Consistent marginals for the XXZ chain with second-neighbour Ising bonds

Each site n ∈ ℤ has a spin ½, with Pauli matrices Xₙ, Yₙ, Zₙ, and

H = Σₙ [XₙXₙ₊₁ + YₙYₙ₊₁ − 0.5 ZₙZₙ₊₁ + ZₙZₙ₊₂].

Bound the ground-state energy per site, e, by requiring a cluster's density matrix to look translation invariant.

Gaps and percentages come from the printed, rounded numbers, unless stated otherwise.

On sites 1…5, sharing each term equally among its copies gives

K = (1/4) (X₁X₂ + X₂X₃ + X₃X₄ + X₄X₅ + Y₁Y₂ + Y₂Y₃ + Y₃Y₄ + Y₄Y₅) − (1/8) (Z₁Z₂ + Z₂Z₃ + Z₃Z₄ + Z₄Z₅) + (1/3) (Z₁Z₃ + Z₂Z₄ + Z₃Z₅),

whose translates add up to H. The sectors of K begin at −1.4640 for even parity of the number of steps down from all spins up and −1.4640 for odd. So e ≥ −1.4640 (bounds are verified and rounded outwards). Averaged over translations, the true state has the same reduced density matrix (marginal) on sites 1…4 and on 2…5, and minimizing ⟨K⟩ under that condition raises the bound to −1.4112. To see what matters, each row below requires one more operator to have the same mean on all its copies in the cluster. Each was picked for its gain and simplicity, from up to 13 tried at that step.

operator | copies' means in the previous optimal density matrix | e ≥ | part of the full gain so far | lost if only this row is dropped (from unrounded values)
XₙXₙ₊₂ | 0.54, 0.73, 0.54 | −1.4495 | 27% | 10%
ZₙZₙ₊₁ | −0.35, −0.09, −0.09, −0.35 | −1.4265 | 71% | 0.8%
YₙYₙ₊₂ | 0.58, 0.66, 0.58 | −1.4227 | 78% | 10%
XₙXₙ₊₁ | −0.513, −0.474, −0.474, −0.513 | −1.4208 | 82% | 14%
YₙYₙ₊₁ | −0.533, −0.473, −0.473, −0.533 | −1.4136 | 95% | 14%

The multipliers of these conditions add terms that cancel between translates. Rounded, they give the certificate

K′ = 0.13 X₁X₂ + 0.37 X₂X₃ + 0.37 X₃X₄ + 0.13 X₄X₅ + 0.13 Y₁Y₂ + 0.37 Y₂Y₃ + 0.37 Y₃Y₄ + 0.13 Y₄Y₅ − 0.1 Z₁Z₂ − 0.15 Z₂Z₃ − 0.15 Z₃Z₄ − 0.1 Z₄Z₅ + 0.33 Z₁Z₃ + 0.34 Z₂Z₄ + 0.33 Z₃Z₅ − 0.07 X₁X₃ + 0.14 X₂X₄ − 0.07 X₃X₅ − 0.07 Y₁Y₃ + 0.14 Y₂Y₄ − 0.07 Y₃Y₅.

The sectors of K′ begin at −1.41461 for even parity and −1.41461 for odd. So e ≥ −1.4147. The last row's −1.4136 uses the multipliers before rounding, and the full −1.4112 uses all the conditions, in separate certificates.

Matrix-product states of bond dimension χ give e ≤ −1.228 (χ = 2), −1.309 (χ = 4), −1.320 (χ = 8) and −1.323 (χ = 16 to 32). The best product state found has −1.001, so the correlation energy is about 0.322. The table's three lower bounds impose no condition, equal means for the terms of H, and equal marginals. The gap from the third to −1.323 is given relative to the correlation energy.

cluster | states | no condition | terms of H | marginals | gap | time
1, 2, 3 | 8 | −1.638 | −1.638 | −1.638 | 98% | 0.3 s
1…4 | 16 | −1.641 | −1.638 | −1.638 | 98% | 0.01 s
1…5 | 32 | −1.4640 | −1.457 | −1.4112 | 27% | 0.02 s
1…6 | 64 | −1.469 | −1.406 | −1.383 | 19% | 0.04 s
1…7 | 128 | −1.420 | −1.385 | −1.381 | 18% | 0.3 s

Hence −1.381 ≤ e ≤ −1.323. The lower bound comes from the marginals on sites 1…7, by a separate certificate that is not printed. On sites 1…7, operators outside H close 6% of the gap left at −1.385.

uncertified mean | optimum on 5 spins | on 7 | trial state
XₙXₙ₊₁ | −0.485 | −0.483 | −0.501
YₙYₙ₊₁ | −0.485 | −0.483 | −0.499
ZₙZₙ₊₁ | −0.154 | −0.172 | −0.172
ZₙZₙ₊₂ | −0.518 | −0.500 | −0.409
XₙXₙ₊₂ | 0.536 | 0.511 | 0.491
YₙYₙ₊₂ | 0.536 | 0.511 | 0.489

The optimum has entropy 1.54 bits on sites 1…5 but 1.84 on 1…4, a drop that no translation-invariant state can have. On 1…7 the drop is 0.64 bits.

With coefficient g on O = ZₙZₙ₊₂, equal marginals within sites 1…6 and freshly optimized trial states with χ ≤ 16 give:

g | e ≥ | e ≤ | product state | gap | ⟨O⟩ at the optimum | in the trial state
0.25 | −1.172 | −1.126 | −1.000 | 37% | −0.166 | −0.147
0.5 | −1.219 | −1.171 | −1.000 | 28% | −0.206 | −0.217
1 | −1.383 | −1.323 | −1.001 | 19% | −0.514 | −0.407
1.5 | −1.718 | −1.664 | −1.500 | 33% | −0.796 | −0.869
2 | −2.149 | −2.119 | −2.000 | 25% | −0.908 | −0.937